Concavity in a coupling for the Bose–Hubbard model on a triangle

The bonds ⟨ij⟩ are 1–2, 1–3, 2–3. N bosons have H = −Σ t(bᵢ†bⱼ + bⱼ†bᵢ) + Σ U nᵢ(nᵢ − 1)/2. Bound the lowest eigenvalue E(U) over the whole range given, and at its midpoint the ground-state mean O of dH/dU, which is Σ nᵢ(nᵢ − 1)/2.
  (a) N = 4; t = 3; 3 ≤ U ≤ 5
  (b) N = 4; t = 1; 18 ≤ U ≤ 22
  (c) N = 4; t = 1; 0 ≤ U ≤ 6
  (d) N = 4; t = 3; −4 ≤ U ≤ 0

Bounds are rounded outwards (lower ones down, upper ones up). Percentages come from the rounded numbers as printed.

(a) Use the symmetric wavefunction ψ of the N positions, labelled by the sites' occupations. A hop from a site with n bosons then carries a factor n. No off-diagonal element is positive, so by Perron–Frobenius some ground state is nonnegative and has every symmetry. Up to the site permutations (1 2 3) and (1 2), the amplitudes (with their weights) are ψ₁ on 400 (3), ψ₂ on 310 (24), ψ₃ on 220 (18), ψ₄ on 211 (36). The weight w counts the configurations that share an amplitude, times N!/Π nᵢ!. H is symmetric for the squared norm Σ wψ², and ⟨H⟩ = Σ wψ(Hψ)/Σ wψ². On the amplitudes, H acts as
  (Hψ)₁ = 6Uψ₁ − 24ψ₂
  (Hψ)₂ = −3ψ₁ + (−3 + 3U)ψ₂ − 9ψ₃ − 9ψ₄
  (Hψ)₃ = −12ψ₂ + 2Uψ₃ − 12ψ₄
  (Hψ)₄ = −6ψ₂ − 6ψ₃ + (−12 + U)ψ₄

For any positive ψ, the lowest level is a weighted average of the entry-by-entry ratios Hψ/ψ, as the overlap of ψ with that nonnegative ground state shows. So the least ratio is a lower bound (Barta). Barta's bound at the two ends:
  at U = 3, ψ = (27, 40, 46, 54) gives Hψ = (−474, −741, −852, −1002) and E ≥ −167/9 ≥ −18.56
  at U = 5, ψ = (16, 30, 37, 48) gives Hψ = (−240, −453, −566, −738) and E ≥ −123/8 ≥ −15.38
A minimum of linear functions is concave, so in between E lies above the chord through these bounds: E ≥ −23.33 + 1.59U.

The trial state (6, 10, 12, 15) gives
  E ≤ [−4320 − 69840 − 64800 − 168480 + (648 + 7200 + 5184 + 8100)U]/(108 + 2400 + 2592 + 8100) = (−307440 + 21132U)/13200,
so −16.970 ≤ E(4) ≤ −16.88. The midpoint's ground state is a trial state at both ends, so E(midpoint ± s) ≤ E(midpoint) ± sO. Thus (−15.38 + 16.88) ≤ O ≤ (−16.88 + 18.56), or 1.500 ≤ O ≤ 1.680. Numerically (uncertified) E(4) ≈ −16.888 and O ≈ 1.607, so the range is 11% of |O|.

(b) Now
  (Hψ)₁ = 6Uψ₁ − 8ψ₂
  (Hψ)₂ = −ψ₁ + (−1 + 3U)ψ₂ − 3ψ₃ − 3ψ₄
  (Hψ)₃ = −4ψ₂ + 2Uψ₃ − 4ψ₄
  (Hψ)₄ = −2ψ₂ − 2ψ₃ + (−4 + U)ψ₄

Barta's bound at the two ends:
  at U = 18, ψ = (1, 4, 8, 41) gives Hψ = (76, 64, 108, 550) and E ≥ 550/41 ≥ 13.41
  at U = 22, ψ = (1, 4, 9, 53) gives Hψ = (100, 73, 168, 928) and E ≥ 928/53 ≥ 17.50
The chord gives E ≥ −4.995 + 1.0225U.

The trial state (0, 1, 2, 12) gives
  E ≤ [−1032 − 1872 − 23328 + (72 + 144 + 5184)U]/(24 + 72 + 5184) = (−26232 + 5400U)/5280,
so 15.455 ≤ E(20) ≤ 15.49. The ends then give (17.5 − 15.49)/2 ≤ O ≤ (15.49 − 13.41)/2, or 1.005 ≤ O ≤ 1.040. Numerically E(20) ≈ 15.485 and O ≈ 1.024, so the range is 3.4% of |O|.

(c) Now
  (Hψ)₁ = 6Uψ₁ − 8ψ₂
  (Hψ)₂ = −ψ₁ + (−1 + 3U)ψ₂ − 3ψ₃ − 3ψ₄
  (Hψ)₃ = −4ψ₂ + 2Uψ₃ − 4ψ₄
  (Hψ)₄ = −2ψ₂ − 2ψ₃ + (−4 + U)ψ₄

Barta's bound at the two ends:
  at U = 0, ψ = (1, 1, 1, 1) gives Hψ = (−8, −8, −8, −8) and E ≥ −8
  at U = 6, ψ = (3, 13, 21, 47) gives Hψ = (4, 14, 12, 26) and E ≥ 26/47 ≥ 0.55
The chord gives E ≥ −8 + 1.425U.

The trial state (2, 5, 7, 11) gives
  E ≤ [−240 − 7320 − 8064 − 26928 + (72 + 1800 + 1764 + 4356)U]/(12 + 600 + 882 + 4356) = (−42552 + 7992U)/5850,
so −3.725 ≤ E(3) ≤ −3.17. The ends then give (0.55 + 3.17)/3 ≤ O ≤ (−3.17 + 8)/3, or 1.240 ≤ O ≤ 1.610. Numerically E(3) ≈ −3.176 and O ≈ 1.364, so the range is 27% of |O|.

(d) Now
  (Hψ)₁ = 6Uψ₁ − 24ψ₂
  (Hψ)₂ = −3ψ₁ + (−3 + 3U)ψ₂ − 9ψ₃ − 9ψ₄
  (Hψ)₃ = −12ψ₂ + 2Uψ₃ − 12ψ₄
  (Hψ)₄ = −6ψ₂ − 6ψ₃ + (−12 + U)ψ₄

Barta's bound at the two ends:
  at U = −4, ψ = (46, 19, 14, 11) gives Hψ = (−1560, −648, −472, −374) and E ≥ −648/19 ≥ −34.11
  at U = 0, ψ = (1, 1, 1, 1) gives Hψ = (−24, −24, −24, −24) and E ≥ −24
The chord gives E ≥ −24 + 2.5275U.

The trial state (13, 9, 8, 7) gives
  E ≤ [−8424 − 43416 − 27648 − 46872 + (3042 + 5832 + 2304 + 1764)U]/(507 + 1944 + 1152 + 1764) = (−126360 + 12942U)/5367,
so −29.055 ≤ E(−2) ≤ −28.36. The ends then give (−24 + 28.36)/2 ≤ O ≤ (−28.36 + 34.11)/2, or 2.180 ≤ O ≤ 2.875. Numerically E(−2) ≈ −28.369 and O ≈ 2.416, so the range is 29% of |O|.